Three spinless fermions in a double well, in one dimension

Three spinless fermions (ħ = m = 1) move in the continuum on the whole line, in the potential v(x) = −5.5 exp(−(x + 1.5)²) − 6 exp(−(x − 1.5)²). They have the Rydberg-dressed repulsion w(r) = 1/[1 + (r/2)⁶]. E is the lowest level, and E′ the second level.

Bounds, including those on v and orbital energies, are rounded outwards (lower ones down, upper ones up). Gaps come from the printed numbers.

Cutting the line at ±10 with Neumann conditions can only lower E, and v ≥ −0.001 outside. With one, two or three particles out there, their repulsion dropped and the rest bounded as below, the energy is at least −8.367 − 0.001 = −8.368, −4.466 − 2 × 0.001 = −4.468 or −3 × 0.001 = −0.003. So a lower bound for |x| < 10 holds on the whole line, up to −8.368.

Inside the cuts, orbitals 1 to 6 have energies of at least −4.466, −4.040, −1.938, −1.498, −0.300, 0.011. Dropping w gives E ≥ −4.466 − 4.040 − 1.938 = −10.444.

A preliminary trial state gives E ≤ −9.15. Bazley's inequality w ≥ P[P(w + c)⁻¹P]⁻¹P − c holds for any projection P and shift c > 0. If P keeps the orbital products with energy under the cutoff −9.15 + 3c, all others stay at or above −9.15, and a finite matrix gives the bound. Projected singly, the pairs in the orbitals (1,2,3), even or odd under exchange, would trade means for harmonic means:
pair | number | ⟨w⟩ | 1/⟨1/(w + 0.1)⟩ − 0.1
(1,2) odd | 1 | 0.150 − 0.002 ≈ 0.148 | 0.088
(1,3) odd | 1 | 0.817 − 0.027 ≈ 0.790 | 0.483
(2,3) odd | 1 | 0.401 − 0.009 ≈ 0.392 | 0.142
First order is about −10.444 + 0.148 + 0.790 + 0.392 ≈ −9.114. The cutoff −8.85 keeps two states and gives −9.316. The best trial state's main configurations in the first eight orbitals have these uncertified weights.
orbitals | energy | in that matrix's lowest state | in the best trial state (hard-wall orbitals)
(1,2,3) | −4.466 − 4.040 − 1.938 = −10.444 | 0.9530 | 0.9746
(1,2,5) | −4.466 − 4.040 − 0.300 = −8.806 | left out | 0.0136
(1,3,4) | −4.466 − 1.938 − 1.498 = −7.902 | left out | 0.0057
(1,2,4) | −4.466 − 4.040 − 1.498 = −10.004 | 0.0470 | 0.0043
(2,3,4) | −4.040 − 1.938 − 1.498 = −7.476 | left out | 0.0008
(1,2,6) | −4.466 − 4.040 + 0.011 = −8.495 | left out | 0.0002
all others | – | under 0.0005 | 0.0008

Rayleigh–Ritz with walls at ±10 gives upper bounds, and gaps are relative to w's effect, 1.29.
c | cutoff | Neumann states | lower | upper | gap | time
0.1 | −8.85 | 2 | −9.32 | −9.11 | 16% | 20 ms
0.3 | −8.25 | 7 | −9.233 | −9.137 | 7.4% | 30 ms
1 | −6.15 | 24 | −9.1669 | −9.1576 | 0.72% | 40 ms
2 | −3.15 | 143 | −9.1603 | −9.1584 | 0.15% | 50 ms
3 | −0.15 | 416 | −9.15933 | −9.15872 | 0.047% | 0.11 s
So −9.15933 ≤ E ≤ −9.15872. Removing particles in turn leaves two particles in [−8.36616, −8.36614], costing 0.79256 to 0.79319, then one particle in [−4.46506, −4.46505], costing 3.90108 to 3.90111.

The same method encloses the other state.
state | bound without w (inside the cuts) | main orbitals and weight | lower | upper | minus E
second level | −10.004 | (1,2,4), 97% | −8.78938 | −8.78877 | [0.36934, 0.37056]

Other repulsions give:
w | E | E′ − E
0.1/[1 + (r/2)⁶] | [−10.30949, −10.30947] | [0.43227, 0.43232]
0.25/[1 + (r/2)⁶] | [−10.11260, −10.11252] | [0.42097, 0.42112]
0.5/[1 + (r/2)⁶] | [−9.78922, −9.78899] | [0.40305, 0.40350]
1.5/[1 + (r/2)⁶] | [−8.55165, −8.55068] | [0.24468, 0.32465]